Casimir bounds for a Heisenberg magnet on the infinite cubic lattice with pendant sites

Site i has spin sᵢ and spin vector Sᵢ (ħ = 1), for which its name also stands. Letters name the sites of a cell, subscripts give the cell's coordinates, and H is the sum of h over all translations. Enclose the ground-state energy per cell, e₀, for
  (a) h = a₀₀₀·a₁₀₀ + a₀₀₀·a₀₁₀ + a₀₀₀·a₀₀₁ + a₀₀₀·b₀₀₀, with spin 3/2 on site a; 1/2 on site b
  (b) h = 5a₀₀₀·a₁₀₀ + 5a₀₀₀·a₀₁₀ + 5a₀₀₀·a₀₀₁ + 4a₀₀₀·b₀₀₀, with all spins 3/2
  (c) h = a₀₀₀·a₁₀₀ + a₀₀₀·a₀₁₀ + a₀₀₀·a₀₀₁ + 4a₀₀₀·b₀₀₀, with all spins 1/2
  (d) h = 2a₀₀₀·a₁₀₀ + 2a₀₀₀·a₀₁₀ + 2a₀₀₀·a₀₀₁ − a₀₀₀·b₀₀₀, with all spins 1/2

(a) Giving each term its own lowest eigenvalue, e₀ ≥ −25/2. Larger blocks can do better, and the addition of angular momenta solves some of them. Translates of a term count as the same term.

If the spins of two groups of sites add up to p ≥ q, the scalar product of their spin vectors is at least −q(p + 1). Allowing stars (a site with some of its neighbours), write h as the sum of the left sides in
  (1/2)a₀₀₀·b₀₀₀ ≥ −(1/2)·(1/2)·(5/2) = −5/8
  (1/2)a₁₁₁·(a₁₁₀ + a₁₀₁ + a₀₁₁ + b₁₁₁ + a₂₁₁ + a₁₂₁ + a₁₁₂) ≥ −(1/2)·(3/2)·(21/2) = −63/8
The shared terms add up: 1/2 + 1/2 = 1 for a₀₀₀·b₀₀₀; (1/2)·2 = 1 for a₀₀₀·a₀₀₁, a₀₀₀·a₀₁₀, a₀₀₀·a₁₀₀. So e₀ ≥ −17/2 = −8.5. Allowing bipartite blocks (two groups with every bond between them) gains nothing.

For an upper bound, take the state, repeated under the translations (x, y, z) with x + y + z even, with
  a₀₀₀ᶻ = 3/2, a₁₀₀ᶻ = −3/2, b₀₀₀ᶻ = −1/2, b₁₀₀ᶻ = 1/2
A bond between separate factors of the state gives ⟨Sᵢᶻ⟩⟨Sⱼᶻ⟩. Two cells give e₀ ≤ [(3/2)·(−3/2) + (3/2)·(−3/2) + (3/2)·(−3/2) + (3/2)·(−1/2) + (−3/2)·(3/2) + (−3/2)·(3/2) + (−3/2)·(3/2) + (−3/2)·(1/2)]/2 = −15/2 = −7.5.

Hence −8.5 ≤ e₀ ≤ −7.5, a gap of 13% of the trial energy's depth below the spectrum's mean (at 0).

(b) Term by term, e₀ ≥ −285/4.

Allowing stars, write h as the sum of the left sides in
  (3/2)a₀₀₀·b₀₀₀ ≥ −(3/2)·(3/2)·(5/2) = −45/8
  (5/2)a₁₁₁·(a₁₁₀ + a₁₀₁ + a₀₁₁ + b₁₁₁ + a₂₁₁ + a₁₂₁ + a₁₁₂) ≥ −(5/2)·(3/2)·(23/2) = −345/8
Here 3/2 + 5/2 = 4 for a₀₀₀·b₀₀₀; (5/2)·2 = 5 for a₀₀₀·a₀₀₁, a₀₀₀·a₀₁₀, a₀₀₀·a₁₀₀. So e₀ ≥ −195/4 = −48.75. Allowing bipartite blocks gains nothing.

For an upper bound, take the state, repeated under the translations (x, y, z) with x + y + z even, with
  a₀₀₀ᶻ = b₁₀₀ᶻ = −3/2, a₁₀₀ᶻ = b₀₀₀ᶻ = 3/2
Two cells give e₀ ≤ [5·(−3/2)·(3/2) + 5·(−3/2)·(3/2) + 5·(−3/2)·(3/2) + 4·(−3/2)·(3/2) + 5·(3/2)·(−3/2) + 5·(3/2)·(−3/2) + 5·(3/2)·(−3/2) + 4·(3/2)·(−3/2)]/2 = −171/4 = −42.75.

Hence −48.75 ≤ e₀ ≤ −42.75, a gap of 14% of the trial energy's depth below the spectrum's mean (at 0).

(c) Term by term, e₀ ≥ −21/4.

Allowing stars, write h as the sum of the left sides in
  (7/2)a₀₀₀·b₀₀₀ ≥ −(7/2)·(1/2)·(3/2) = −21/8
  (1/2)a₁₁₁·(a₁₁₀ + a₁₀₁ + a₀₁₁ + b₁₁₁ + a₂₁₁ + a₁₂₁ + a₁₁₂) ≥ −(1/2)·(1/2)·(9/2) = −9/8
Here 7/2 + 1/2 = 4 for a₀₀₀·b₀₀₀; (1/2)·2 = 1 for a₀₀₀·a₀₀₁, a₀₀₀·a₀₁₀, a₀₀₀·a₁₀₀. So e₀ ≥ −15/4 = −3.75. Allowing bipartite blocks gains nothing.

For an upper bound, take the state, repeated in every cell, with
  the singlet a₀₀₀·b₀₀₀ = −3/4
This gives ⟨h⟩ = 4·(−3/4) = −3.

Hence −3.75 ≤ e₀ ≤ −3, a gap of 25% of the trial energy's depth below the spectrum's mean (at 0).

(d) Term by term, e₀ ≥ −19/4.

Allowing stars, write h as the sum of the left sides in
  −a₀₀₀·b₀₀₀ ≥ −1/4
  a₁₁₁·(a₁₁₀ + a₁₀₁ + a₀₁₁ + a₂₁₁ + a₁₂₁ + a₁₁₂) ≥ −(1/2)·4 = −2
Here 1·2 = 2 for a₀₀₀·a₀₀₁, a₀₀₀·a₀₁₀, a₀₀₀·a₁₀₀. So e₀ ≥ −9/4 = −2.25. Allowing bipartite blocks gains nothing.

For an upper bound, take the state, repeated under the translations (x, y, z) with x + y + z even, with
  a₀₀₀ᶻ = b₀₀₀ᶻ = −1/2, a₁₀₀ᶻ = b₁₀₀ᶻ = 1/2
Two cells give e₀ ≤ [2·(−1/2)·(1/2) + 2·(−1/2)·(1/2) + 2·(−1/2)·(1/2) − (−1/2)·(−1/2) + 2·(1/2)·(−1/2) + 2·(1/2)·(−1/2) + 2·(1/2)·(−1/2) − (1/2)·(1/2)]/2 = −7/4 = −1.75.

Hence −2.25 ≤ e₀ ≤ −1.75, a gap of 29% of the trial energy's depth below the spectrum's mean (at 0).